Raising a lower bound one operator at a time: 8 electrons in 6 orbitals of the molecule N[Se]N, with one electron added

The molecule H₄N₂Se (SMILES N[Se]N, with its heavy atoms numbered from the left). Bond lengths in Å: N1–Se 1.83; N1–H5 1.02. We keep 8 electrons in 6 localized RHF/def2-SVP orbitals, and freeze the other 44. Filled in the mean field: 1 = σ(N1–H5), 2 = σ(N1–Se), 3 = s(Se), 4 = sp(N1). Empty: 5 = σ*(N1–Se), 6 = σ*(N1–H5).

Let a_p and b_p remove an up and a down electron from orbital p, and E_pq = a_p†a_q + b_p†b_q. Then H = Σ h_pq E_pq + ½ Σ (pq|rs) (E_pq E_rs − δ_qr E_ps) is defined by these rounded integrals, with h_pq = h_qp and (pq|rs) = (qp|rs) = (rs|pq). Any others are set to zero. That can drop small repulsion integrals. With that and the rounding, this H is only a model of the active space. Energies are in millihartree.
h11 = −3897, h22 = −3895, h33 = −2763, h44 = −3619, h55 = −2893, h66 = −2798, h12 = −219, h13 = 48, h14 = −113, h15 = −36, h16 = −532, h23 = −237, h24 = −151, h25 = −505, h26 = −3, h34 = −21, h35 = 288, h36 = 11, h45 = −48, h46 = −1, h56 = 30
(11|11) = 770, (11|22) = 457, (11|33) = 211, (11|44) = 524, (11|55) = 393, (11|66) = 676, (22|22) = 652, (22|33) = 331, (22|44) = 501, (22|55) = 519, (22|66) = 430, (33|33) = 525, (33|44) = 236, (33|55) = 366, (33|66) = 203, (44|44) = 691, (44|55) = 431, (44|66) = 495, (55|55) = 469, (55|66) = 373, (66|66) = 659
(12|12) = 24, (14|14) = 38, (15|15) = 18, (16|16) = 165, (23|23) = 18, (24|24) = 38, (25|25) = 132, (26|26) = 19, (35|35) = 48, (45|45) = 24, (46|46) = 28, (56|56) = 16
(11|12) = 27, (11|13) = −9, (11|14) = 14, (11|15) = −6, (11|16) = 52, (11|23) = 8, (11|24) = −13, (11|25) = 134, (11|26) = 24, (11|35) = −42, (11|36) = −8, (11|45) = −16, (11|46) = 28, (22|12) = 31, (22|13) = −10, (22|14) = −11, (22|15) = 23, (22|16) = 106, (22|23) = 36, (22|24) = 18, (22|25) = 99, (22|35) = −69, (22|45) = 26, (22|46) = −20, (22|56) = −7, (33|15) = 18, (33|16) = 22, (33|24) = 10, (33|25) = −71, (33|35) = 20, (33|36) = 9, (33|45) = 9, (33|46) = −7, (44|12) = 7, (44|13) = −8, (44|14) = 36, (44|15) = −12, (44|16) = 133, (44|23) = 14, (44|24) = 38, (44|25) = 147, (44|26) = −15, (44|35) = −49, (44|45) = 11, (44|56) = −29, (55|12) = 17, (55|13) = −6, (55|15) = 15, (55|16) = 91, (55|23) = 18, (55|24) = 13, (55|25) = 57, (55|35) = −36, (55|45) = 18, (55|46) = −12, (55|56) = −10, (66|12) = 15, (66|13) = −7, (66|14) = 7, (66|15) = −9, (66|16) = 15, (66|23) = 8, (66|25) = 126, (66|26) = 17, (66|35) = −39, (66|36) = −7, (66|45) = −8, (66|46) = 22, (66|56) = −8
(12|14) = −6, (12|15) = 17, (12|16) = 12, (12|25) = 13, (12|26) = 16, (12|56) = 14, (14|15) = −8, (14|16) = 13, (14|24) = 7, (14|46) = 24, (15|26) = 12, (15|56) = 14, (16|25) = 58, (16|26) = −8, (16|35) = −12, (16|46) = −8, (16|56) = −12, (23|25) = −10, (23|35) = −26, (24|25) = 12, (24|26) = −8, (24|45) = 23, (25|35) = −10, (25|56) = −7, (26|56) = 16

Here we add one electron, and keep the same orbitals and geometry.

E₀ is the lowest energy of this finite-basis H for N↑ = 5 up and N↓ = 4 down electrons. Write u_p = a_p†a_p and d_p = b_p†b_p for the occupations. ⟨H⟩ is linear in the moments, the expectation values of normal-ordered products, which make up the reduced density matrices (RDMs). As H is real, we can take the state to be real, so that a product and its adjoint have the same moment. Minimizing ⟨H⟩ over all values of the moments that meet a chosen set of necessary conditions is a semidefinite program, and gives a lower bound (the variational 2-RDM method, or bootstrap).

The N-representability conditions that we impose are:
- Sum rules: ⟨(N↑ − 5)X⟩ = ⟨(N↓ − 4)X⟩ = 0, where X is 1, a_p†a_q or b_p†b_q.
- Box bounds: a product of occupations has a moment between 0 and 1, and any other moment is within ±0.5.
- ⟨A†A⟩ ≥ 0 for each single operator A that is a product of one or two creators or annihilators.
- The square O†O has ⟨O†O⟩ ≥ 0 for every real combination O of the operators in a chosen basis, so that their moment matrix ⟨A†B⟩ is positive semidefinite. It has a block for each way of changing N↑ and N↓: a†a (with b†b and 1), a†b, b†a, aa, ba, bb, a†a†, a†b†, b†b†, a, b, a† and b†. Complete blocks give the P (pair), Q (hole pair) and G (particle–hole) conditions.

This H is small enough to diagonalize, so we do that first. To make a trial state, we take the main kets of the exact lowest state, and optimize and round their amplitudes. This trial state, which we don't normalize, gives an upper bound. In its kets, pq creates the singlet pair a_p†b_q† + a_q†b_p†, pp creates a_p†b_p†, and a lone p creates a_p†.
ψ = 500|11 22 33 44 5⟩ + 68|11 22 33 44 6⟩ − 43|22 33 44 66 5⟩ − 41|16 22 33 44 5⟩ + 39|11 33 44 55 2⟩ − 28|11 22 44 55 3⟩ + 17|11 22 33 46 5⟩ − 10|11 22 33 66 5⟩ − 10|15 22 33 44 6⟩ + 10|22 33 44 55 1⟩ + 9|11 22 33 55 4⟩ + 9|16 33 44 55 2⟩ + 7|11 33 44 66 2⟩ − 6|11 25 33 44 6⟩ − 6|11 33 44 55 6⟩ − 6|12 33 44 55 6⟩ − 6|33 44 55 66 2⟩ − 5|11 33 44 66 5⟩ − 5|12 33 44 66 5⟩ − 5|14 22 33 66 5⟩ + 4|11 22 35 44 6⟩ − 4|22 33 44 66 1⟩ + 3|11 22 33 45 6⟩ − 3|11 26 33 44 5⟩ + 3|22 44 55 66 3⟩ − 2|16 22 33 55 4⟩ + 2|25 33 44 66 1⟩ − |14 33 55 66 2⟩
Its energy is U ≈ −16647.800, and its correlation energy, counted from the determinant of its most occupied natural orbitals, is 20. The orbitals hold 1.97, 1.99, 2.00, 2.00, 0.99 and 0.05 electrons. By the gap we mean U minus the lower bound, and by a gain or loss a rise or fall of the lower bound. We also solve with complete blocks beforehand, and use that bound and E₀ to judge our progress and decide when to stop.

We start with the operators that come nearest to annihilating ψ, those whose ⟨A†A⟩ in ψ is under 0.1 times its average over all states with this number and spin:
Block a†a: all but the constant, u1, u2, u3, u4, a5†a1, a5†a2, a5†a3, a5†a4, u5, a5†a6, a6†a1, a6†a2, a6†a3, a6†a4, a6†a5, d1, d2, d3, d4, b5†b1, b5†b2, b5†b3, b5†b4, b6†b1, b6†b2, b6†b3 and b6†b4
Block a†b: all but a1†b3, a1†b4, a5†b1, a5†b2, a5†b3, a5†b4, a6†b1, a6†b2, a6†b3 and a6†b4
Block b†a: all but b5†a1, b5†a2, b5†a3, b5†a4, b5†a5, b5†a6, b6†a1, b6†a2, b6†a3, b6†a4 and b6†a5
Block aa: a6a1, a6a2, a6a3, a6a4, a6a5
Block ba: b5a1, b6a1, b5a2, b6a2, b5a3, b6a3, b5a4, b6a4, b5a5, b6a5, b1a6, b2a6, b3a6, b4a6, b5a6, b6a6
Block bb: all but b2b1, b3b1, b4b1, b3b2, b4b2 and b4b3
Block a†b†: all but a1†b1†, a1†b5†, a5†b5†, a5†b6†, a6†b1†, a6†b2†, a6†b5† and a6†b6†
Block b†b†: all but b1†b5†, b2†b6† and b5†b6†
Block a: a6
Block b: b5, b6
Block a†: all but a5† and a6†
Block b†: all but b5† and b6†
The bound is then −17832.

At each step we look for single operators or small groups that would rule out the current minimizer, and shortlist them, mainly by cheap estimates that use ψ. We try each candidate by solving again, and keep the one that raises the bound most per operator. Those that we show or work through are picked afterwards: the winner, and a sample that favours large gains and violations. Choices are made before rounding, and ties or very near ties are broken arbitrarily. Gains, losses and computed bounds follow from the rounded gaps, so a very small gain or loss shows as zero. Moments, matrix entries, weights and other diagnostics are each rounded from unrounded values, so they can disagree in the last digits, or show as zero when small. Numbers are computed in floating point unless they are called proved. Proved bounds are rounded outwards, and the windows between them come from the printed numbers, as do percentages. By the minimizer we mean the optimal moments, taken near their analytic centre if they aren't unique.

The dual solution is a certificate: it writes ⟨H⟩ as the bound plus nonnegative terms, such as weighted squares. A term's slack is its value in ψ, so the slacks add up to the gap and show where the bound, or ψ, falls short. In a tight certificate, an operator's square can therefore have a large weight only if the operator nearly annihilates ψ. A certificate's split into squares isn't unique, so squares that we quote in different places can come from different splits.

Step 1. The gap is 1184. We try 32 candidates, and show 7.
Terms with most slack, taking at most one from each block: 330(0.5 + ⟨a1†b1†b6a6⟩) has 138; 264(0.5 + ⟨a2†b2†b5a5⟩) has 132; 116(0.5 + ⟨a2†b1†b6a5⟩) has 58.
(a) The minimizer has ⟨a2†b2†b5a5⟩ = −0.5 (0.00 in ψ; coefficient 264 in ⟨H⟩, counting every term with this moment), ⟨u2⟩ = 1, ⟨u5⟩ = 1, ⟨d2⟩ = 1, ⟨d5⟩ = 0, ⟨u2d2⟩ = 1 and ⟨u5d5⟩ = 0. For O = a2†b2† + a5†b5†,
⟨O†O⟩ = [1 − ⟨u2⟩ − ⟨d2⟩ + ⟨u2d2⟩] + [1 − ⟨u5⟩ − ⟨d5⟩ + ⟨u5d5⟩] + 2⟨a2†b2†b5a5⟩ = 0.00 + 0.00 − 1.00 = −1.00, against 0.01 in ψ.
Adding a5†b5† would constrain ⟨a2†b2†b5a5⟩, ⟨a3†b3†b5a5⟩, ⟨a4†b4†b5a5⟩, ⟨u5b4†b5⟩ and 7 more, whose box-bound terms have slack 132 + 48 + 24 + 24 + 34 = 262. It gains 243.
(b) The minimizer has ⟨b1†b6⟩ = −0.5 (−0.07 in ψ; coefficient −1064 in ⟨H⟩), ⟨d1a1†a6⟩ = −0.5 (−0.06 in ψ; coefficient 104 in ⟨H⟩), ⟨a1†b1†b6a6⟩ = −0.5 (−0.08 in ψ; coefficient 330 in ⟨H⟩), ⟨d1⟩ = 1, ⟨d6⟩ = 0, ⟨u1d1⟩ = 1, ⟨u1d6⟩ = 0, ⟨u6d1⟩ = 0 and ⟨u1b1†b6⟩ = −0.5. For O = a1†b1 + a1†b6 − 0.7 a6†b1,
⟨O†O⟩ = [⟨d1⟩ − ⟨u1d1⟩] + [⟨d6⟩ − ⟨u1d6⟩] + 0.49[⟨d1⟩ − ⟨u6d1⟩] + 2[⟨b1†b6⟩ − ⟨u1b1†b6⟩] + 1.4⟨d1a1†a6⟩ + 1.4⟨a1†b1†b6a6⟩ = 0.00 + 0.00 + 0.49 + 0.00 − 0.70 − 0.70 = −0.91, against 0.30 in ψ.
Adding a6†b1 would constrain ⟨a1†b1†b6a6⟩, ⟨a5†b1†b5a6⟩, ⟨a5†b1†b6a6⟩, ⟨a2†b1†b5a6⟩ and 6 more, whose box-bound terms have slack 138 + 13 + 12 + 12 + 24 = 199. It gains 380.
Gains from other candidates: d2 → 308; b5†b2 → 326; b6†b1 → 387; a6†b2 → 248; b6†a1 → 300.
We keep b6†b1, which moves an electron from σ(N1–H5) to σ*(N1–H5). The new certificate has b6†b1 in the square of a1†a6 + 0.56 d6 + 0.35 b1†b6 + 0.34 b6†b1 + …, with weight 484, and its cross terms with b6†b1 supply all of the coefficient 330 of ⟨a1†b1†b6a6⟩ in ⟨H⟩.

In tables, O combines the new operators, and perhaps some already in the basis, so that its square has a negative average at the minimizer.

Step 2. The gap is 797. We try 29 candidates, and show 7.
Slack in each block or other part of the certificate, leaving out any that rounds to zero: box bounds 746, single operators 6, a†a 37, a†b 3, b†a 4, ba 1.
Terms with most slack: 264(0.5 + ⟨a2†b2†b5a5⟩) has 132; 116(0.5 + ⟨a1†b2†b5a6⟩) has 55.
The off-diagonal moments that lower the minimizer's energy most, relative to ψ, are ⟨a2†b2†b5a5⟩ = −0.5 (0.00 in ψ; coefficient 264 in ⟨H⟩), ⟨u4b2†b5⟩ = −0.50 (−0.07 in ψ; coefficient 294 in ⟨H⟩) and ⟨d4a1†a6⟩ = −0.5 (−0.05 in ψ; coefficient 266 in ⟨H⟩).
The minimizer has ⟨a1†b2†b6a6⟩ = 0.5 (0.01 in ψ; coefficient −16 in ⟨H⟩), ⟨u1b2†b5⟩ = −0.5 (−0.07 in ψ; coefficient 268 in ⟨H⟩), ⟨u1d2⟩ = 0.92, ⟨u1d5⟩ = 0.01, ⟨u6d6⟩ = 0.01 and ⟨a1†b5†b6a6⟩ = 0.00. For O = b5a1 − b6a6 + 0.8 b2a1,
⟨O†O⟩ = ⟨u1d5⟩ + ⟨u6d6⟩ + 0.64⟨u1d2⟩ − 2⟨a1†b5†b6a6⟩ + 1.6⟨u1b2†b5⟩ − 1.6⟨a1†b2†b6a6⟩ = 0.01 + 0.01 + 0.59 + 0.00 − 0.80 − 0.80 = −0.99, against 0.51 in ψ.
Adding b2a1 would constrain ⟨a1†b2†b5a6⟩, ⟨u1b2†b5⟩, ⟨d2a1†a6⟩, ⟨a1†b2†b6a5⟩ and ⟨a1†b2†b6a6⟩, whose box-bound terms have slack 55 + 48 + 20 + 12 + 8 = 143. It gains 146.
Other candidates:
add | O | ⟨O†O⟩ | in ψ | gain
u1 | u1 + a2†a6 − b3†b5 − b4†b5 | −2.1 | 0.92 | 195
a6†a1 | a6†a1 − 0.8 a2†a1 − 0.8 a3†a5 − 0.8 b2†b6 − 0.8 b3†b5 | −2.3 | 1.0 | 227
a6†a2 | a3†a2 − b1†b5 − 0.8 a6†a2 | −1.0 | 0.59 | 100
b5†b2 | a3†a5 − b3†b2 − 0.7 b5†b2 | −0.91 | 0.41 | 249
b5†a1 | b3†a1 + b3†a6 + 0.8 b5†a1 | −1.0 | 0.54 | 147
a5†b5† | a3†b3† + a5†b5† | −1.0 | 0.02 | 255
We keep a5†b5†, which puts a pair into σ*(N1–Se).

Step 3. The gap is 542. We try 29 candidates, and show 14.
Terms with most slack: 158(0.5 + ⟨d4a1†a6⟩) has 71; 116(0.5 + ⟨a1†b2†b5a6⟩) has 55; 114(0.5 + ⟨d4b2†b5⟩) has 49.
(a) The minimizer has ⟨a5†b2†b5a6⟩ = 0.5 (−0.01 in ψ; coefficient −14 in ⟨H⟩), ⟨u5⟩ = 1.00, ⟨u6⟩ = 0.03, ⟨d2⟩ = 0.99, ⟨d5⟩ = 0.01, ⟨u5d2⟩ = 0.99 and ⟨u6d5⟩ = 0.01. For O = a5†b2† − 0.4 a6†b5†,
⟨O†O⟩ = [1 − ⟨u5⟩ − ⟨d2⟩ + ⟨u5d2⟩] + 0.16[1 − ⟨u6⟩ − ⟨d5⟩ + ⟨u6d5⟩] − 0.8⟨a5†b2†b5a6⟩ = 0.00 + 0.16 − 0.40 = −0.24, against 0.16 in ψ.
Adding a6†b5† would constrain ⟨a1†b2†b5a6⟩, ⟨a5†b1†b5a6⟩, ⟨a1†b3†b5a6⟩, ⟨a2†b1†b5a6⟩ and ⟨a5†b2†b5a6⟩, whose box-bound terms have slack 55 + 13 + 12 + 12 + 7 = 99. It gains 204.
(b) The minimizer has ⟨d2a3†a6⟩ = −0.5 (−0.01 in ψ; coefficient 0 in ⟨H⟩), ⟨a5†b2†b6a6⟩ = −0.5 (−0.01 in ψ; coefficient 32 in ⟨H⟩), ⟨d6⟩ = 0.03, ⟨u3d2⟩ = 0.99, ⟨u5d6⟩ = 0.03, ⟨u6d2⟩ = 0.03 and ⟨a3†b6†b2a5⟩ = 0.00. For O = a3†b2 + a5†b6 − 0.7 a6†b2,
⟨O†O⟩ = [⟨d2⟩ − ⟨u3d2⟩] + [⟨d6⟩ − ⟨u5d6⟩] + 0.49[⟨d2⟩ − ⟨u6d2⟩] − 2⟨a3†b6†b2a5⟩ + 1.4⟨d2a3†a6⟩ + 1.4⟨a5†b2†b6a6⟩ = 0.00 + 0.00 + 0.47 + 0.00 − 0.70 − 0.70 = −0.93, against 0.44 in ψ.
Adding a6†b2 would constrain ⟨a1†b2†b5a6⟩, ⟨a2†b2†b6a6⟩, ⟨a5†b2†b6a6⟩, ⟨d2a4†a6⟩ and 2 more, whose box-bound terms have slack 55 + 19 + 16 + 11 + 15 = 116. It gains 228.
(c) The minimizer has ⟨a1†a6⟩ = −0.49 (−0.05 in ψ; coefficient −1064 in ⟨H⟩), ⟨a1†b3†b5a6⟩ = 0.5 (0.00 in ψ; coefficient −24 in ⟨H⟩), ⟨u1b3†b5⟩ = 0.50 (0.05 in ψ; coefficient −84 in ⟨H⟩), ⟨u1⟩ = 0.98, ⟨u1d3⟩ = 0.98, ⟨u1d5⟩ = 0.01, ⟨u6d3⟩ = 0.03 and ⟨d3a1†a6⟩ = −0.49. For O = b3†a1 + b3†a6 + 0.7 b5†a1,
⟨O†O⟩ = [⟨u1⟩ − ⟨u1d3⟩] + [⟨u6⟩ − ⟨u6d3⟩] + 0.49[⟨u1⟩ − ⟨u1d5⟩] + 2[⟨a1†a6⟩ − ⟨d3a1†a6⟩] − 1.4⟨u1b3†b5⟩ − 1.4⟨a1†b3†b5a6⟩ = 0.00 + 0.00 + 0.48 + 0.00 − 0.70 − 0.70 = −0.92, against 0.41 in ψ.
Adding b5†a1 would constrain ⟨a1†b2†b5a6⟩, ⟨a1†b1†b5a5⟩ and ⟨a1†b3†b5a6⟩, whose box-bound terms have slack 55 + 18 + 12 = 85. It gains 171.
Gains from other candidates: u1 → 205; a5†a1 → 88; a5†a2 → 47; a6†a1 → 225; a6†a4 → 101; d2 → 207; d4 → 207; b5†b1 → 125; b5†a2 → 104; a1†b1† → 19; a6†b6† → 167.
We keep a6†b2, which moves an electron from σ(N1–Se) to σ*(N1–H5) and flips its spin. The new certificate has a6†b2 in the square of a1†b2 + 0.73 a1†b5 − 0.72 a6†b5 − 0.4 a6†b2 + …, with weight 198, and its cross terms with a6†b2 supply all of the coefficient 116 of ⟨a1†b2†b5a6⟩ in ⟨H⟩.

Step 4. The gap is 314. We try 29 candidates, and show 7.
Slack by part: box bounds 251, single operators 1, a†a 35, a†b 16, b†a 4, ba 2, a†b† 5.
Terms with most slack: 92(0.5 − ⟨a1†a2†a6a5⟩) has 46; 76(0.5 − ⟨d4b3†b5⟩) has 34; the square of a1†a6 + 0.59 d6 + 0.48 a2†a5 + 0.41 b2†b5 + … with weight 402 has 31.
Off the diagonal, the energy is lowered most by ⟨u2b3†b5⟩ = 0.50 (0.05 in ψ; coefficient −138 in ⟨H⟩), ⟨d2b3†b5⟩ = 0.50 (0.05 in ψ; coefficient −118 in ⟨H⟩) and ⟨d4a1†a6⟩ = −0.25 (−0.05 in ψ; coefficient 266 in ⟨H⟩).
The minimizer has ⟨a5†b1†b6a6⟩ = 0.5 (0.01 in ψ; coefficient −24 in ⟨H⟩), ⟨a2†b1†b5a6⟩ = −0.5 (−0.01 in ψ; coefficient 24 in ⟨H⟩), ⟨d1⟩ = 1.00, ⟨d5⟩ = 0.03, ⟨d6⟩ = 0.03, ⟨u2d5⟩ = 0.03, ⟨u5d6⟩ = 0.03, ⟨u6d1⟩ = 0.06 and ⟨a2†b6†b5a5⟩ = 0.00. For O = a2†b5 − a5†b6 − 0.8 a6†b1,
⟨O†O⟩ = [⟨d5⟩ − ⟨u2d5⟩] + [⟨d6⟩ − ⟨u5d6⟩] + 0.64[⟨d1⟩ − ⟨u6d1⟩] + 2⟨a2†b6†b5a5⟩ + 1.6⟨a2†b1†b5a6⟩ − 1.6⟨a5†b1†b6a6⟩ = 0.00 + 0.00 + 0.60 + 0.00 − 0.80 − 0.80 = −1.00, against 0.58 in ψ.
Adding a6†b1 would constrain ⟨a5†b1†b5a6⟩, ⟨a5†b1†b6a6⟩ and ⟨a2†b1†b5a6⟩, whose box-bound terms have slack 13 + 12 + 12 = 37. It gains 55.
Other candidates:
add | O | ⟨O†O⟩ | in ψ | gain
a5†a1 | a3†a6 + a5†a1 | −1.0 | 0.02 | 88
a6†a1 | a3†a5 + b3†b5 − 0.8 a6†a1 | −1.0 | 0.62 | 92
a1†a2†, a5†a6† | a1†a2† − a5†a6† | −1.0 | 0 | 46
a5†b6† | a1†b2† + a5†b6† | −1.0 | 0.02 | 14
a6†b5† | a1†b3† − a5†b5† − 0.8 a6†b5† | −1.0 | 0.42 | 118
a6†b6† | a4†b4† − a5†b1† + 0.8 a6†b6† | −1.0 | 0.57 | 50
We keep a6†b5†, which puts a pair into σ*(N1–Se) and σ*(N1–H5).

Step 5. The gap is 196.1. We try 29 candidates, and show 8.
Terms with most slack: 92(0.5 − ⟨a1†a2†a6a5⟩) has 46; the square of a1†a6 + 0.59 d6 + 0.47 a2†a5 + 0.43 b1†b6 + … with weight 370 has 33; 56(0.5 + ⟨a4†b4†b6a6⟩) has 27.
Off the diagonal, the energy is lowered most by ⟨d4a1†a6⟩ = −0.23 (−0.05 in ψ; coefficient 266 in ⟨H⟩), ⟨a1†a2†a6a5⟩ = 0.5 (0.00 in ψ; coefficient −92 in ⟨H⟩) and ⟨a1†b1†b6a6⟩ = −0.21 (−0.08 in ψ; coefficient 330 in ⟨H⟩).
The minimizer has ⟨a1†b1†b5a5⟩ = −0.5 (0.00 in ψ; coefficient 36 in ⟨H⟩), ⟨u1⟩ = 0.95, ⟨u5⟩ = 0.97, ⟨u1d5⟩ = 0.04 and ⟨u5d1⟩ = 0.97. For O = b1†a5 − 0.4 b5†a1,
⟨O†O⟩ = [⟨u5⟩ − ⟨u5d1⟩] + 0.16[⟨u1⟩ − ⟨u1d5⟩] + 0.8⟨a1†b1†b5a5⟩ = 0.00 + 0.15 − 0.40 = −0.25, against 0.17 in ψ.
Adding b5†a1 would constrain ⟨a1†b1†b5a5⟩, whose box-bound term has slack 18. It gains 18.9.
Other candidates:
add | O | ⟨O†O⟩ | in ψ | gain
a5†a1 | a3†a6 + a5†a1 | −1.0 | 0.02 | 87.8
a6†a1 | a2†a5 − a3†a5 + 0.8 a6†a1 | −1.0 | 0.62 | 76.8
a5†b1 | a1†b5 − a5†b1 | −1.0 | 0.02 | 19.7
b6†a1 | b2†a5 − b4†a6 − 0.8 b6†a1 | −1.0 | 0.62 | 30.7
b1a5 | b6a6 − 0.4 b1a5 | −0.22 | 0.16 | 11.4
a1†a2†, a1†a3†, a5†a6† | a5†a6† − 0.7 a1†a2† + 0.7 a1†a3† | −1.4 | 0 | 58.0
a1†a2†, a5†a6† | a1†a2† − a5†a6† | −1.0 | 0 | 46.0
We keep a5†a1, which moves an electron from σ(N1–H5) to σ*(N1–Se).

Step 6. The gap is 108.3. We try 30 candidates, and show 7.
Off the diagonal, the energy is lowered most by ⟨d4a1†a6⟩ = −0.23 (−0.05 in ψ; coefficient 266 in ⟨H⟩), ⟨a1†b1†b6a6⟩ = −0.21 (−0.08 in ψ; coefficient 330 in ⟨H⟩) and ⟨u4a1†a6⟩ = −0.21 (−0.05 in ψ; coefficient 218 in ⟨H⟩).
The minimizer has ⟨a4†b4†b6a6⟩ = −0.5 (−0.02 in ψ; coefficient 56 in ⟨H⟩), ⟨d4⟩ = 0.95, ⟨d6⟩ = 0.04, ⟨u4d6⟩ = 0.04 and ⟨u6d4⟩ = 0.07. For O = a4†b6 − 0.5 a6†b4,
⟨O†O⟩ = [⟨d6⟩ − ⟨u4d6⟩] + 0.25[⟨d4⟩ − ⟨u6d4⟩] + ⟨a4†b4†b6a6⟩ = 0.00 + 0.22 − 0.50 = −0.28, against 0.22 in ψ.
Adding a6†b4 would constrain ⟨a4†b4†b6a6⟩ and ⟨a1†b4†b6a6⟩, whose box-bound terms have slack 27 + 8 = 35. It gains 35.1.
Other candidates:
add | O | ⟨O†O⟩ | in ψ | gain
u3 | a1†a6 + 0.2 u3 + 0.2 b6†b1 | −0.048 | 0.032 | 34.5
u4 | a1†a6 + 0.2 u4 + 0.2 b6†b1 | −0.049 | 0.032 | 34.7
u5 | a1†a6 + 0.6 b1†b6 + 0.3 u5 + 0.3 b6†b1 | −0.10 | 0.082 | 34.0
b6†b4 | a4†a6 − 0.9 a1†a6 + 0.7 b6†b4 | −0.81 | 0.46 | 34.8
b6†a4 | b4†a6 − 0.4 b6†a4 | −0.23 | 0.14 | 24.7
a6†b6† | a4†b4† − a5†b1† + 0.8 a6†b6† | −1.0 | 0.57 | 50.5
We keep a6†b6†, which puts a pair into σ*(N1–H5). The new certificate has a6†b6† in the square of a1†b6† − 0.58 a4†b4† + 0.36 a2†b5† − 0.3 a6†b6† + …, with weight 162, and its cross terms with a6†b6† supply all of the coefficient 56 of ⟨a4†b4†b6a6⟩ in ⟨H⟩.

If a square averages to −v at the minimizer, forcing it up to zero should raise the bound by about kv²/2, where k is its stiffness. A new operator often gains more than that, since it allows other squares too. One extra solve gives the stiffness of every square: 1/k = gᵀ(∇²Φ)⁻¹g, where g is the gradient of that average with respect to the independent moments, and Φ = −μ Σ log det is the interior-point solver's barrier, summed over the blocks and scalar inequalities, at the central path's point with μ = gap/200. These estimates can be a poor guide, so we leave them out at steps where box bounds account for much of the gap, and out of a step's table, or its set of worked examples, if that has an estimate far above the gap.

Step 7. The gap is 57.8. We try 30 candidates, and show 8.
Slack by part: single operators 1, a†a 33, a†b 9, b†a 3, ba 2, a†b† 10.
Off the diagonal, the energy is lowered most by ⟨a1†b1†b6a6⟩ = −0.23 (−0.08 in ψ; coefficient 330 in ⟨H⟩), ⟨d4a1†a6⟩ = −0.21 (−0.05 in ψ; coefficient 266 in ⟨H⟩) and ⟨u4a1†a6⟩ = −0.21 (−0.05 in ψ; coefficient 218 in ⟨H⟩).
add | lowest eigenvector of the enlarged matrix | eigenvalue −v | eigenvector's square in ψ | k | kv²/2 | gain
u2 | 0.6 a1†a6 + 0.5 b2†b5 − 0.3 b3†b5 + 0.3 u2 + … | −0.090 | 0.052 | 3000 | 12 | 30.3
u4 | 0.6 a1†a6 + 0.5 b2†b5 − 0.3 b3†b5 + 0.3 u4 + … | −0.091 | 0.052 | 3000 | 12 | 30.6
a6†a1 | 0.7 b1†b6 + 0.4 a5†a1 + 0.4 u6 + 0.3 a6†a1 + … | −0.10 | 0.042 | 1000 | 5.0 | 13.2
d4 | 0.6 a1†a6 + 0.5 b2†b5 − 0.3 b3†b5 + 0.3 d4 + … | −0.10 | 0.054 | 2300 | 12 | 31.2
a6†b1 | 0.8 a1†b6 + 0.5 a1†b1 − 0.3 a6†b1 − 0.2 a6†b6 + … | −0.087 | 0.038 | 2200 | 8.3 | 16.3
b6†a1 | 0.8 b1†a6 − 0.4 b6†a6 − 0.3 b6†a1 + 0.2 b1†a1 + … | −0.071 | 0.036 | 2200 | 5.5 | 11.5
a1†a5†, a2†a6† | 0.7 a1†a5† + 0.7 a2†a6† | −0.0055 | 0 | 9600 | 0.1 | 0.6
a1†b1† | 0.8 a1†b1† − 0.5 a1†b6† + 0.3 a6†b6† + 0.1 a4†b4† + … | −0.093 | 0.039 | 2300 | 10 | 22.2
We keep d4, which counts the down electrons in sp(N1).

Step 8. The gap is 26.57. We try 31 candidates, and show 11.
(a) The minimizer has ⟨a1†b1†b6a6⟩ = −0.18 (−0.08 in ψ; coefficient 330 in ⟨H⟩), ⟨a1†b1†b6a5⟩ = −0.008 (0.011 in ψ; coefficient 0 in ⟨H⟩), ⟨u1⟩ = 0.96, ⟨d6⟩ = 0.011, ⟨u1u5⟩ = 0.92, ⟨u1u6⟩ = 0.04, ⟨d1d6⟩ = 0.005 and ⟨u1a5†a6⟩ = 0.16. For O = b1†b6 + 0.6 a5†a1 + 0.3 a6†a1,
⟨O†O⟩ = [⟨d6⟩ − ⟨d1d6⟩] + 0.36[⟨u1⟩ − ⟨u1u5⟩] + 0.09[⟨u1⟩ − ⟨u1u6⟩] + 1.2⟨a1†b1†b6a5⟩ + 0.6⟨a1†b1†b6a6⟩ − 0.36⟨u1a5†a6⟩ = 0.006 + 0.014 + 0.083 − 0.010 − 0.108 − 0.058 = −0.073, against 0.025 in ψ.
Adding a6†a1 would give the enlarged matrix the lowest eigenvalue −0.066, whose eigenvector's square has stiffness 1000, which suggests a gain of 2.2. It gains 12.29.
(b) The minimizer has ⟨a2†b1†b6a5⟩ = −0.067 (0.00 in ψ; coefficient 116 in ⟨H⟩), ⟨u2⟩ = 0.993, ⟨u5⟩ = 0.97, ⟨d1⟩ = 0.993, ⟨u2d1⟩ = 0.991 and ⟨u5d6⟩ = 0.01. For O = a2†b1† + 0.8 a5†b6†,
⟨O†O⟩ = [1 − ⟨u2⟩ − ⟨d1⟩ + ⟨u2d1⟩] + 0.64[1 − ⟨u5⟩ − ⟨d6⟩ + ⟨u5d6⟩] + 1.6⟨a2†b1†b6a5⟩ = 0.005 + 0.019 − 0.107 = −0.083, against 0.0091 in ψ.
Adding a5†b6† would give eigenvalue −0.067 and stiffness 85, so we expect 0.19. It gains 4.21.
(c) The minimizer has ⟨u1d6⟩ = 0.005 and ⟨u6d1⟩ = 0.08. For O = a1†b6 − 0.2 a6†b1,
⟨O†O⟩ = [⟨d6⟩ − ⟨u1d6⟩] + 0.04[⟨d1⟩ − ⟨u6d1⟩] + 0.4⟨a1†b1†b6a6⟩ = 0.006 + 0.037 − 0.072 = −0.029, against 0.013 in ψ.
Adding a6†b1 would give eigenvalue −0.038 and stiffness 5300, so we expect 3.8. It gains 6.61.
Gains from other candidates: a5†a2 → 3.17; a5†b1 → 4.47; a6†b3 → 0.95; b6†a1 → 5.62; b1a1 → 4.75; a1†a5† and a2†a6† → 3.16; a1†b1† → 11.10; a6†b1† → 1.76.
We keep a6†a1, which moves an electron from σ(N1–H5) to σ*(N1–H5). To see why b1†b6 and a6†a1 go together, note that b1†b6|22 33 44 66 5⟩ = a6†a1|11 22 33 44 5⟩. These kets have amplitudes −43 and 500 in ψ, so they cancel in b1†b6 + 0.086 a6†a1. Its square averages to 0.0072 in ψ, against 0.014 for b1†b6 alone.

Step 9. The gap is 14.28. We try 30 candidates, and show 11.
(a) The minimizer has ⟨a2†b1†b6a5⟩ = −0.067 (0.00 in ψ; coefficient 116 in ⟨H⟩), ⟨u2⟩ = 0.993, ⟨u5⟩ = 0.97, ⟨d1⟩ = 0.983, ⟨d6⟩ = 0.02, ⟨u2d1⟩ = 0.981 and ⟨u5d6⟩ = 0.02. For O = a2†b1† + 0.8 a5†b6†,
⟨O†O⟩ = [1 − ⟨u2⟩ − ⟨d1⟩ + ⟨u2d1⟩] + 0.64[1 − ⟨u5⟩ − ⟨d6⟩ + ⟨u5d6⟩] + 1.6⟨a2†b1†b6a5⟩ = 0.005 + 0.019 − 0.107 = −0.083, against 0.0091 in ψ.
Adding a5†b6† would give eigenvalue −0.065 and stiffness 40, so we expect 0.08. It gains 3.29.
(b) The minimizer has ⟨u2d6⟩ = 0.02 and ⟨u5d1⟩ = 0.96. For O = a2†b6 − 0.8 a5†b1,
⟨O†O⟩ = [⟨d6⟩ − ⟨u2d6⟩] + 0.64[⟨d1⟩ − ⟨u5d1⟩] + 1.6⟨a2†b1†b6a5⟩ = 0.000 + 0.015 − 0.107 = −0.092, against 0.0089 in ψ.
Adding a5†b1 would give eigenvalue −0.065 and stiffness 1400, so we expect 3.0. It gains 4.90.
Gains from other candidates: u5 → 0.95; a5†a6 → 2.90; b5†a6, b6†a1 and b6†a5 → 2.73; b1a1, b1a5 and b2a5 → 1.79; b2a5 → 0.35; a1†a5† and a2†a6† → 2.42; a1†b1† → 4.02; a1†b5† → 0.77; b2†b6† → 0.37.
We keep a5†b1, which moves an electron from σ(N1–H5) to σ*(N1–Se) and flips its spin. The new certificate has a5†b1 in the square of a1†b6 + 0.66 a5†b1 − 0.33 a2†b6 − 0.29 a1†b2 + …, with weight 194, and its cross terms with a5†b1 supply 86 of the coefficient 116 of ⟨a2†b1†b6a5⟩ in ⟨H⟩.

Step 10. The gap is 9.38. We try 30 candidates, and show 9.
Terms with most slack: the square of a1†a6 + 0.96 b1†b6 + 0.7 b2†b5 − 0.3 b3†b2 + … with weight 302 has 2.3; the square of a1†b2 + 0.98 a6†b5 + 0.31 a4†b2 + 0.24 a2†b2 + … with weight 172 has 1.2.
(a) The minimizer has ⟨b1†b2†b6b5⟩ = 0.06 (0.02 in ψ; coefficient −92 in ⟨H⟩) and ⟨a1†b1†b6a6⟩ = −0.100 (−0.083 in ψ; coefficient 330 in ⟨H⟩). For A = b1†b6, B = a6†a1, C = d4 and D = b5†b2,
⟨A†A⟩ = ⟨d6⟩ − ⟨d1d6⟩ = 0.0171
⟨A†B⟩ = ⟨a1†b1†b6a6⟩ = −0.100, ⟨B†B⟩ = ⟨u1⟩ − ⟨u1u6⟩ = 0.95
⟨A†C⟩ = ⟨d4b1†b6⟩ = −0.069, ⟨B†C⟩ = ⟨d4a1†a6⟩ = −0.04, ⟨C†C⟩ = ⟨d4⟩ = 0.99
⟨A†D⟩ = −⟨b1†b2†b6b5⟩ = −0.061, ⟨B†D⟩ = ⟨a1†b5†b2a6⟩ = 0.01, ⟨C†D⟩ = ⟨d4b2†b5⟩ = −0.07, ⟨D†D⟩ = ⟨d2⟩ − ⟨d2d5⟩ = 0.97
So O = A + 0.1B + 0.1C + 0.07D has ⟨O†O⟩ = −0.0027, against 0.0036 in ψ.
Adding b5†b2 would give eigenvalue −0.012 and stiffness 1100, so we expect 0.08. It gains 3.10.
(b) The minimizer has ⟨u1a4†a6⟩ = 0.011 (0.025 in ψ; coefficient 30 in ⟨H⟩) and ⟨u6⟩ = 0.049 (0.032 in ψ). For A = a1†a6†, B = a1†a4† and C = a1†a2†,
⟨A†A⟩ = 1 − ⟨u1⟩ − ⟨u6⟩ + ⟨u1u6⟩ = 0
⟨A†B⟩ = −⟨a4†a6⟩ + ⟨u1a4†a6⟩ = −0.0011, ⟨B†B⟩ = 1 − ⟨u1⟩ − ⟨u4⟩ + ⟨u1u4⟩ = 0
⟨A†C⟩ = −⟨a2†a6⟩ + ⟨u1a2†a6⟩ = 0.0009, ⟨B†C⟩ = −⟨a2†a4⟩ + ⟨u1a2†a4⟩ = 0.0005, ⟨C†C⟩ = 1 − ⟨u1⟩ − ⟨u2⟩ + ⟨u1u2⟩ = 0
So O = A + 0.9B − 0.8C has ⟨O†O⟩ = −0.0041, against 0 in ψ.
Adding a1†a2†, a1†a4† and a1†a6† would give eigenvalue −0.0017 and stiffness 26000, so we expect 0.04. They gain 0.07.
Gains from other candidates: u1 → 0.79; a5†a6 → 1.22; a1†b3 → 0.44; b5†a6 → 0.71; b6†a1 and b6†a5 → 0.95; a1†b1† → 1.98; a6†b2† → 0.76.
We keep b5†b2, which moves an electron from σ(N1–Se) to σ*(N1–Se).

Step 11. The gap is 6.28. We try 30 candidates, and show 6.
Terms with most slack: the square of b1†b6 + 0.8 a1†a6 + 0.34 b2†b5 − 0.3 b3†b5 + … with weight 393 has 0.8; the square of a4†b4† − 0.59 a1†b6† − 0.57 a5†b1† + 0.47 a2†b2† + … with weight 155 has 0.8; the square of a6†b5 + 0.45 a1†b2 − 0.26 a3†b3 − 0.21 a5†b1 + … with weight 148 has 0.5.
add | eigenvector | −v | in ψ | k | kv²/2 | gain
u2 | 0.4 u2 − 0.4 a4†a1 − 0.3 d5 − 0.3 d4 + … | −0.0015 | 0.0021 | 96000 | 0.11 | 0.30
a5†a6 | 0.7 a5†a6 − 0.6 b2†b5 + 0.3 b2†b6 − 0.2 a1†a6 + … | −0.031 | 0.0021 | 3200 | 1.5 | 1.12
b5†b1 | 0.5 b3†b6 − 0.4 b2†b1 − 0.4 b4†b1 + 0.1 b5†b1 + … | −0.0039 | 0.0023 | 15000 | 0.11 | 0.38
a6†b1 | 0.7 a5†b6 + 0.4 a5†b1 − 0.4 a1†b6 + 0.2 a6†b1 + … | −0.015 | 0.0033 | 6600 | 0.74 | 1.64
a1†b1† | 0.8 a1†b1† + 0.3 a4†b4† − 0.3 a5†b1† − 0.2 a1†b6† + … | −0.015 | 0.0015 | 17000 | 1.9 | 2.31
a6†b2† | 0.7 a6†b2† − 0.6 a5†b5† − 0.2 a6†b5† + 0.09 a5†b4† + … | −0.029 | 0.0011 | 2700 | 1.1 | 0.92
We keep a1†b1†, which puts a pair into σ(N1–H5). Note that a1†b1†|22 33 44 66 5⟩ = a6†b6†|11 22 33 44 5⟩. These kets have amplitudes −43 and 500 in ψ, so they cancel in a1†b1† + 0.086 a6†b6†. Its square averages to 0.000033 in ψ, against 0.0072 for a1†b1† alone. The new certificate has a1†b1† in the square of a1†b1† + 0.2 a4†b4† + 0.18 a2†b1† + 0.12 a6†b6† + …, with weight 413, and its cross terms with a1†b1† supply 96 of the coefficient 330 of ⟨a1†b1†b6a6⟩ in ⟨H⟩.

Step 12. The gap is 3.97. We try 29 candidates, and show 6.
Terms with most slack: the square of b1†b6 + 0.91 a1†a6 − 0.43 a2†a6 − 0.42 b3†b5 + … with weight 291 has 0.7; the square of a4†b4† − 0.74 a1†b6† + 0.65 a1†b1† − 0.6 a5†b1† + … with weight 103 has 0.41; the square of b5a5 − 0.62 b2a6 − 0.6 b6a6 + 0.57 b6a1 + … with weight 11 has 0.36.
add | eigenvector | −v | in ψ | k | kv²/2 | gain
a5†a6 | 0.7 a5†a6 − 0.6 b2†b5 + 0.2 b2†b6 − 0.2 d4 + … | −0.029 | 0.0007 | 4000 | 1.7 | 0.96
b2a5 | 0.7 b5a5 − 0.6 b2a6 − 0.2 b6a5 + 0.1 b2a5 + … | −0.018 | 0.0080 | 4800 | 0.78 | 0.28
a1†a2†, a5†a6† | 0.7 a1†a2† − 0.7 a5†a6† | −0.0010 | 0 | 79000 | 0.04 | 0.07
a5†b6† | 0.6 a5†b6† − 0.5 a6†b3† + 0.4 a4†b4† − 0.3 a5†b1† + … | −0.0076 | 0.00087 | 0.50 | <0.01 | 0.30
a6†b1† | 0.8 a6†b1† + 0.3 a4†b1† + 0.2 a5†b1† + 0.2 a5†b5† + … | −0.010 | 0.0005 | 19000 | 1.0 | 1.75
a6†b2† | 0.7 a6†b2† − 0.7 a5†b5† − 0.2 a6†b5† − 0.04 a4†b2† + … | −0.027 | 0.0011 | 3500 | 1.3 | 0.55
We keep a6†b1†, which puts a pair into σ(N1–H5) and σ*(N1–H5). Note that a6†b1†|16 22 33 44 5⟩ = −a6†b6†|11 22 33 44 5⟩. These kets have amplitudes −41 and 500 in ψ, so they cancel in a6†b1† − 0.082 a6†b6†. Its square averages to 0.0010 in ψ, against 0.0071 for a6†b1† alone. The new certificate has a6†b1† in the square of a6†b1† − 0.33 a1†b6† + 0.16 a2†b6† − 0.08 a6†b6† + …, with weight 425.

Step 13. The gap is 2.221. We try 29 candidates, and show 12.
Slack by part: a†a 0.88, a†b 0.18, b†a 0.23, ba 0.35, bb 0.06, a†b† 0.33, b†b† 0.19.
(a) The minimizer has ⟨a5†b5†b2a6⟩ = 0.014 (−0.010 in ψ; coefficient −14 in ⟨H⟩), ⟨u6⟩ = 0.037, ⟨d4⟩ = 1.00, ⟨d5⟩ = 0.015, ⟨u5u6⟩ = 0.015, ⟨d2d5⟩ = 0.006, ⟨d4a5†a6⟩ = 0.14 and ⟨d4b2†b5⟩ = −0.08. For O = a5†a6 − b2†b5 − 0.2 d4,
⟨O†O⟩ = [⟨u6⟩ − ⟨u5u6⟩] + [⟨d5⟩ − ⟨d2d5⟩] + 0.04⟨d4⟩ − 2⟨a5†b5†b2a6⟩ − 0.4⟨d4a5†a6⟩ + 0.4⟨d4b2†b5⟩ = 0.022 + 0.009 + 0.040 − 0.028 − 0.056 − 0.032 = −0.045, against 0.0046 in ψ.
Adding a5†a6 would give eigenvalue −0.027 and stiffness 4500, so we expect 1.6. It gains 0.658.
(b) The minimizer has ⟨d5⟩ = 0.0146 (0.0117 in ψ). For A = b4†b5† and B = b2†b6†,
⟨A†A⟩ = 1 − ⟨d4⟩ − ⟨d5⟩ + ⟨d4d5⟩ = 0.00114
⟨A†B⟩ = ⟨b2†b6†b5b4⟩ = 0.00330, ⟨B†B⟩ = 1 − ⟨d2⟩ − ⟨d6⟩ + ⟨d2d6⟩ = 0.0072
So O = A − 0.4B has ⟨O†O⟩ = −0.00035, against 0.00044 in ψ.
Adding b2†b6† would give eigenvalue −0.00061 and stiffness 170000, so we expect 0.032. It gains 0.066.
(c) The minimizer has ⟨a5†b5†b2a6⟩ = 0.014 (−0.010 in ψ; coefficient −14 in ⟨H⟩). For A = a5†b5†, B = a6†b2† and C = a6†b5†,
⟨A†A⟩ = 1 − ⟨u5⟩ − ⟨d5⟩ + ⟨u5d5⟩ = 0.021
⟨A†B⟩ = ⟨a5†b5†b2a6⟩ = 0.014, ⟨B†B⟩ = 1 − ⟨u6⟩ − ⟨d2⟩ + ⟨u6d2⟩ = 0.006
⟨A†C⟩ = −⟨a5†a6⟩ + ⟨d5a5†a6⟩ = −0.14, ⟨B†C⟩ = −⟨b2†b5⟩ + ⟨u6b2†b5⟩ = 0.08, ⟨C†C⟩ = 1 − ⟨u6⟩ − ⟨d5⟩ + ⟨u6d5⟩ = 0.95
So O = A − B + 0.2C has ⟨O†O⟩ = −0.051, against 0.0021 in ψ.
Adding a6†b2† would give eigenvalue −0.025 and stiffness 3600, so we expect 1.1. It gains 0.660.
Gains from other candidates: u1 and u5 → 0.245; u5 → 0.122; b5†b1 → 0.294; a5†b2 → 0.564; a6†b1 → 0.171; a6†b4 → 0.160; b5†a5 and b5†a6 → 0.578; b5†a6 → 0.425; b2a5 → 0.262.
We keep a6†b2†, which puts a pair into σ(N1–Se) and σ*(N1–H5). Note that a6†b2†|11 33 44 55 2⟩ = a6†b5†|11 22 33 44 5⟩. These kets have amplitudes 39 and 500 in ψ, so they cancel in a6†b2† − 0.078 a6†b5†. Its square averages to 0.00061 in ψ, against 0.0061 for a6†b2† alone. The new certificate has a6†b2† in the square of a6†b2† + 0.53 a2†b5† + 0.38 a6†b1† + 0.33 a2†b6† + …, with weight 212.

Step 14. The gap is 1.561. We try 29 candidates, and show 6.
Terms with most slack: the square of a1†a6 + 0.77 b1†b6 − 0.36 a2†a6 + 0.34 b2†b5 + … with weight 408 has 0.36; the square of b2†a5 + 0.97 b4†a6 − 0.96 b1†a6 − 0.85 b4†a1 + … with weight 26 has 0.21.
add | eigenvector | −v | in ψ | k | kv²/2 | gain
a5†a6 | 0.7 a5†a6 + 0.5 b2†b6 − 0.4 b3†b6 + 0.2 b4†b6 + … | −0.010 | 0.0003 | 5900 | 0.30 | 0.275
b5†b1 | 0.5 b2†b1 − 0.5 b3†b6 + 0.4 b4†b1 − 0.08 b5†b1 + … | −0.0014 | 0.00032 | 84000 | 0.082 | 0.205
a5†b3 | 0.5 a6†b5 + 0.5 a6†b6 − 0.4 a5†b6 + 0.3 a5†b3 + … | −0.0017 | 0.00037 | 6.0 | <0.001 | 0.141
b5†a6 | 0.5 b4†a6 + 0.5 b2†a5 − 0.4 b5†a6 − 0.3 b3†a5 + … | −0.0029 | 0.0023 | 37000 | 0.16 | 0.174
b1a5, b4a5 | 0.6 b5a6 + 0.4 b6a5 + 0.3 b4a6 + 0.3 b2a6 + … | −0.0015 | 0.0040 | 17000 | 0.019 | 0.030
a5†b6† | 0.7 a5†b6† + 0.5 a6†b2† − 0.3 a6†b3† + 0.2 a4†b4† + … | −0.011 | 0.0001 | 0.43 | <0.001 | 0.345
We keep a5†b6†, which puts a pair into σ*(N1–Se) and σ*(N1–H5). The new certificate has a5†b6† in the square of a1†b1† − 0.66 a5†b1† + 0.49 a5†b6† − 0.37 a1†b2† + …, with weight 142.

Steps 15 to 17, showing only what we keep:
step | gap | add | O | ⟨O†O⟩ | in ψ | gain
15 | 1.216 | a1†b5† | a1†b4† − 0.6 a1†b5† + 0.5 a6†b2† | −0.0043 | 0.0020 | 0.298
16 | 0.918 | a5†a2 | (no short one found with round coefficients and a sizeable violation) | – | – | 0.162
17 | 0.756 | b6†b2 | (no short one found with round coefficients and a sizeable violation) | – | – | 0.112

With 17 operators added, the bound is −16648.444 and the gap is 0.644. We stop here to keep the program small.

To judge what completing one block would gain, we can add up kv²/2 over the negative eigenvectors that it would have at the last minimizer:
block | lowest eigenvalue | Σ kv²/2 | gain
a†a | −0.0013 | <0.001 | 0.421
a†b | −0.0010 | 0.085 | 0.159
b†a | 0 | 0 | 0.000
aa | 0.0018 | 0 | 0.000
ba | −0.00053 | 0.026 | 0.045
bb | −0.00031 | <0.001 | 0.008
a†a† | −0.00079 | 0.001 | 0.105
b†b† | −0.00089 | 0.002 | 0.152
Completing every block, which gives all of P, Q and G, would leave a gap of 0.178. Adding the T1 and T2 conditions as well, ⟨O†O + OO†⟩ ≥ 0 for every cubic O, would leave 0.107.

To see which of the first 16 choices still matter, we take each out of the final basis in turn:
operators | gain when added | loss if removed now
b6†b1 | 387 | 14.06
a5†b5† | 255 | 74.3
a6†b2 | 228 | 0.054
a6†b5† | 118 | 26.82
a5†a1 | 87.8 | 0.042
a6†b6† | 50.5 | 41.2
d4 | 31.2 | 9.11
a6†a1 | 12.29 | 0.197
a5†b1 | 4.90 | 0.089
b5†b2 | 3.10 | 1.593
a1†b1† | 2.31 | 2.38
a6†b1† | 1.75 | 1.773
a6†b2† | 0.660 | 0.738
a5†b6† | 0.345 | 0.426
a1†b5† | 0.298 | 0.223
a5†a2 | 0.162 | 0.141

A cheaper search takes the candidate with the highest score per operator at each step, without trying the others. Let −v be the lowest eigenvalue that the candidate's block would have at the minimizer, and s the average in ψ of that eigenvector's square. From the same start, each score picks up to 13 operators, and stops sooner if it finds no candidate that fits. These are its picks, and the gap after each:
By the violation v: a6†b6† → 964; a5†b5† → 716; b5†b1 → 438; a5†b6† → 323; a6†a1 → 104.7; a6†b5† → 70.5; b6†a1 → 51.6; a1†b1† → 23.96; a6†b2† → 19.47; a5†a1 → 16.73; a6†b1† → 12.41; u5 → 5.86; b6†b1 → 2.719.
By the relative violation v/(v + s): a5†b5† → 941; a5†b6† → 859; a5†a1 → 783; a6†b6† → 523; b5†b1 → 264.4; a6†b1† → 250.1; a1†b1† → 100.1; a1†b5† → 99.7; a5†b1 → 99.5; a5†b4 → 99.0; a6†b5† → 17.40; b5†a1 → 15.38; a5†a6 → 14.17.
By their product v²/(v + s): a5†b5† → 941; a6†b6† → 716; a5†a1 → 628; a6†b5† → 446; b6†b1 → 107.0; u5 → 32.9; a5†b6† → 27.12; a1†b1† → 13.37; a6†b1† → 5.64; a6†b2† → 4.34; b5†b1 → 3.26; a1†b5† → 2.590; b5†b2 → 1.372.
The search above left 1.561 after 13 operators.

The sum-of-squares certificate for the conditions that we chose, rounded to rational numbers and verified in exact arithmetic, proves E₀ ≥ −16648.444. These are some of its main squares:
weight | operator | slack
646 | a1†b1† + 0.22 a1†b2† + 0.13 a5†b6† + 0.12 a5†b2† + … | 0.01
634 | a1†a6 + 0.58 b1†b6 + 0.24 b2†b5 − 0.17 a2†a1 + … | 0.14
483 | a6†b1† − 0.39 a1†b6† + 0.28 a6†b2† + 0.17 a2†b6† + … | 0.02
144 | a4†b4 − 0.67 a2†b2 + 0.62 a3†b3 − 0.55 a1†b6 + … | 0.01
135 | b2†b1 + 0.81 b3†b1 − 0.35 b2†b6 + 0.33 b5†b6 + … | 0.05
73 | a1†b6 + 0.51 a5†b1 − 0.37 a1†b5 + 0.32 a6†b6 + … | 0.005
Since a1†b2† puts an electron into the nearly full σ(N1–Se), it nearly annihilates ψ, and its square averages to only 0.0011 there.

With the trial state, we have proved −16648.444 ≤ E₀ ≤ −16647.799, a window of 0.645, or 3.2% of ψ's correlation energy. Our earlier diagonalization gave E₀ ≈ −16647.907, so the lower bound is off by 0.537 and the upper by 0.108.